Rotational levels of ⁴⁰Ca¹²C up to J = 80

For the ³Σ⁻ state of ⁴⁰Ca¹²C, with electron spin ignored, let ρ = r/(2.297 Å) > 0 be the scaled bond length and z = 1 − 1/ρ. At rotational quantum number J, in cm⁻¹,

H_J = 0.3462(−d²/dρ² + J(J + 1)/ρ²) + V, V = 166200z² − 146000z³ − 274000z⁴ − 84000z⁵ + 3100000z⁶.

The constant B = 0.3462 belongs to the reduced mass 9.2288 u. V was fitted to B3LYP/def2-TZVPP energies from 2.00 to 2.80 Å (rms error 2 cm⁻¹ about its unrounded minimum) and made to keep a single well outside that range; the rounded numbers define H_J.

Bound the lowest eigenvalue E(J) for J ≤ 80, and the rotational constant B₀ = 0.3462⟨1/ρ²⟩ of the J = 0 state. All claims are about this model, not about experiment.

Bounds, including the coefficients of linear ones, the range of B₀'s percentage change and any figure marked "at least", are rounded outwards (lower ones down, upper ones up). Gaps and percentages come from the printed numbers.

By Sturm's theorem V ≥ 120750(z − 0.00021)² − 0.02 for all z < 1. The right side is Kratzer's potential, 120750/ρ² − 241449.3/ρ + 120699.3. Its 1/ρ² term joins the centrifugal one, leaving a Coulomb problem at any J. With g = 120750/0.3462 = 348786.828 and n = ½ + √(g + (J + ½)²),

E(J) ≥ 120750·0.99979²·(1 − g/n²) − 0.02.

At J = 0, n = 591.081983 and E ≥ 204.1; at J = 80, n = 596.542849 and E ≥ 2400.1. The curve 120000z², also under V and with its own g = 346620.451, gives a lower bound β on the next level when n is raised by 1.

Trial functions ρ^p exp(−bρ) have rational moments. For J = 0 take p = 691.7 and b = 690, so that (1383.4 − k)⟨zᵏ⁺¹⟩ = (3.4 − 2k)⟨zᵏ⟩ + k⟨zᵏ⁻¹⟩ and ⟨z⟩ = 0.00246, ⟨z²⟩ = 0.000725869, ⟨z³⟩ = 3.24×10⁻⁶, ⟨z⁴⟩ = 1.57×10⁻⁶, ⟨z⁵⟩ = 4.16×10⁻⁹ and ⟨z⁶⟩ = 5.68×10⁻⁹. The kinetic energy is 0.3462·690²/1382.4 = 119.232 and ⟨V⟩ = 120.639 − 0.473 − 0.431 − 0.0003 + 0.018. The sum ε, rounded up below, is an upper bound, and with the variance σ² Temple's lower bound is ε − σ²/(β − ε).

J | Kratzer's bound | p | b | ε | σ² | β | Temple's bound
0 | 204.1 | 691.7 | 690 | 238.99 | 48.4 | 609.2 | 238.85
20 | 348.9 | 690.3 | 688 | 383.67 | 49.0 | 753.3 | 383.53
40 | 767.6 | 689 | 685 | 802.49 | 50.0 | 1170 | 802.34
60 | 1454.4 | 686.9 | 680 | 1491.21 | 52.0 | 1853.5 | 1491.05
80 | 2400.1 | 680.95 | 670 | 2442.81 | 56.1 | 2794.7 | 2442.64

At J = 80 the gap between the bounds, relative to the rotational energy 2204, is 1.9% with Kratzer's curve (200 ms) and 0.0077% with Temple's (80 ms, given β). Mixing in the powers ρ^(p−2) to ρ^(p+2) gives [2442.764658, 2442.764723], or 2.9×10⁻⁶% (5 ms, given β, p and b), and with ρ^(p−4) to ρ^(p+4) the gap is 4.5×10⁻⁸% (9 ms). Those nine functions give 238.949209 ≤ E(0) ≤ 238.949210, 383.631580 ≤ E(20) ≤ 383.631581, 802.449936 ≤ E(40) ≤ 802.449937, 1491.164963 ≤ E(60) ≤ 1491.164964 and 2442.764713 ≤ E(80) ≤ 2442.764714.

H_J is linear in λ = J(J + 1), so E is a minimum of linear functions and concave in λ. It lies above the chord from λ = 0 to 6480, and below the line given by the J = 0 trial function, whose ⟨1/ρ²⟩ is 1380²/(1383.4·1382.4). For all 81 values of J at once,

238.949 + 0.340094λ ≤ E(J) ≤ 238.99 + 0.34475λ.

At J = 40 (λ = 1640) this reads 796.70316 ≤ E ≤ 804.38. The chord loses 5.7 there, against 35 for Kratzer's curve.

B₀ is the slope at λ = 0, so it lies between the slopes of the chords on either side. The operator is just as well defined for the unphysical λ = ±¼. Thirteen functions give E ≥ 238.863012970 at λ = −¼, E ≤ 238.949209568 at 0 and E ≥ 239.035406074 at ¼, so 0.34478602 ≤ B₀ ≤ 0.34478640. Zero-point motion thus changes the rotational constant of ⁴⁰Ca¹²C by −0.4085% to −0.4083%. Dunham's first-order estimate, with ω = 2√(0.3462·166200) and a₁ = −146000/166200 − 2, is B + 3B²(1 + a₁)/ω = 0.34479211, too high by at least 5.7×10⁻⁶.

Concavity also makes the rigid rotor E(0) + B₀λ an upper bound. Its certified excess, beside the usual centrifugal estimate (0.3462²/166200)λ², is:

J | excess | estimate
20 | [0.12775, 0.12792] | 0.127210
40 | [1.94834, 1.94897] | 1.93959
60 | [9.7010, 9.7025] | 9.6602
80 | [30.3979, 30.4004] | 30.281

At J = 80 the estimate is too low by at least 0.11.

Gaps and ratios use the printed bounds unless stated. Intermediate decimals and uncertified values are each rounded from full precision.